A random-field ferromagnet on the square lattice, repeating every 30 sites

The infinite square lattice consists of the integer points (x, y), with metric R² = x² + y². Spins σ = ±1 have H = −Σ J σσ′ − Σ η σ, with bonds on the pairs at R² = 1. The couplings have periods (6,0) and (0,5). Counting x from 0 along each row, the rows y = 0 to 4 of a cell are abcdef, ghijkl, mnopqr, stuvwx, yzABCD. Two letters name a bond, which may cross into the next cell. Unless listed, J = 1 and η = 0.

Sample 1: η = 1 on h, o, y; η = −2 on n, D; η = 2 on c, m; η = −3 on b, q, r, A; η = 3 on f, g, l, t, v; η = −4 on s; η = 4 on k.
Sample 2: η = −1 on c, m, o; η = 1 on i, q, r; η = −2 on b, n, s, v, A; η = 2 on h; η = −3 on k; η = 3 on d, p, t; η = −4 on e, w; η = 4 on a, f, l, u, y, z.
Sample 3: η = −1 on h, A, C; η = 1 on a, j, u, x; η = −2 on f, l; η = 2 on g, i, r; η = −3 on d, e, k, y; η = 3 on c, s, B, D; η = −4 on b, m, t; η = 4 on n, o.
Sample 4: η = −1 on d; η = 1 on z; η = −2 on D; η = 2 on h, u, C; η = −3 on b, o, v; η = 3 on g, i, j; η = −4 on l; η = 4 on q.

Bound each sample's ground-state energy per cell, E₀, over all configurations of the infinite lattice.

Per cell, E = −S + 2W, where S is the sum of the strengths |J| and |η|, and W is that sum over the broken (positive) terms. A path of bonds between opposite fields, written [a…b], must break a bond or an end's field. If such paths are weighted so that those through each term add to at most its strength, their total weight is at most W. Those tried here repeat no letter and have at most 6 terms.

Sample 1 has S = 106. Its shortest candidates have 3 terms ([bc], [bh], [cA], [fD], [hn], [kq], [lr], [mn], [mr], [ms], [no], [nt], [st], [sy], [yD]), and the best weights give W ≥ 12. Breaking bc, bh, cA, fD, kq, lr, st, m, n, y in every cell (a single letter is a field) would pay for these, but gives [bzt] no break. Allowing up to 4, 5, 6 terms (42, 150, 413 candidates) gives 17, 19, 20.
The certificate puts weight 1 on [bc], [cA], [fD], [hn], [kq], [lr], [ms], [mr], [nt], [st], [bhg], [baf], [opq], [tzA], [vuA], [gays], [rxwv], [sxDy], [vBCD], [feCwq]. So E₀ ≥ −106 + 2·20 = −66.
Setting σ = +1 on the whole cell breaks b, n, q, r, s, A, D, so W = 20 and E₀ = −66. The shortest paths proved 60% of W.

Sample 2 has S = 122. Its shortest candidates have 3 terms ([ab], [bh], [bz], [cd], [ci], [de], [ef], [hn], [io], [kl], [kq], [mr], [nt], [op], [ou], [pv], [qw], [st], [sy], [uA], [uv], [zA]), and the best weights give W ≥ 17. Breaking de, ef, hn, kl, mr, nt, pv, st, sy, uv, uA, zA, b, c, o, q in every cell would pay for these, but gives [agm] no break. Allowing up to 4, 5 terms (90, 254 candidates) gives 21, 23.
The certificate puts weight 1 on [bh], [bz], [cd], [de], [ef], [hn], [kq], [kl], [nt], [ou], [pv], [sy], [st], [uA], [agm], [icA], [kjp], [pqw], [rxw], [uvw], [dBCe], [fDCw], [vBAz]. So E₀ ≥ −122 + 2·23 = −76.
Setting σ = −1 only on e, k, v, w, A, B, C breaks cA, de, dB, ef, jk, kl, kq, pv, qw, uv, uA, wx, zA, CD, b, c, m, n, o, s, so W = 23 and E₀ = −76. The shortest paths proved 74% of W.

Sample 3 has S = 121. Its shortest candidates have 3 terms ([AB], [BC], [CD], [ab], [af], [ay], [bc], [cA], [cd], [dB], [dj], [fD], [gh], [gl], [gm], [hi], [hn], [jk], [lr], [mn], [mr], [ms], [nt], [st], [sy], [tu], [uA], [yD]), and the best weights give W ≥ 20. Breaking bc, cd, dB, fD, gl, gm, lr, mn, mr, ms, nt, st, sy, tu, yD, a, h, j, A, C in every cell would pay for these, but gives [bhn] no break. Allowing up to 4, 5 terms (77, 305 candidates) gives 24, 25.
The certificate puts weight 1 on [af], [bc], [cd], [dB], [fD], [gm], [gl], [hn], [jk], [ms], [mn], [mr], [nt], [sy], [st], [tu], [yD], [AB], [CD], [bhi], [dji], [eCB], [kqr], [lrx], [bzAc]. So E₀ ≥ −121 + 2·25 = −71.
Setting σ = −1 only on a, b, d, e, f, g, h, k, l, m, t, y, z breaks bc, cd, dj, dB, eC, fD, hi, hn, jk, kq, lr, mn, mr, ms, nt, st, sy, tu, yD, zA, a, g, A, C, so W = 25 and E₀ = −71. The shortest paths proved 80% of W.

Sample 4 has S = 96. Its shortest candidates have 3 terms ([CD], [bh], [bz], [dj], [gl], [io], [ou], [uv]), and the best weights give W ≥ 8. Breaking bh, bz, dj, gl, io, ou, uv, CD in every cell would pay for these, but gives [bci] no break. Allowing up to 4, 5 terms (31, 89 candidates) gives 15, 16.
The certificate puts weight 1 on [bh], [bz], [dj], [gl], [io], [ou], [uv], [CD], [bci], [jpo], [jkl], [lrq], [qpv], [vBC], [gafl], [qwxD]. So E₀ ≥ −96 + 2·16 = −64.
Setting σ = +1 on the whole cell breaks b, d, l, o, v, D, so W = 16 and E₀ = −64. The shortest paths proved 50% of W.

All this took 0.2 s, with the cell's paths already listed.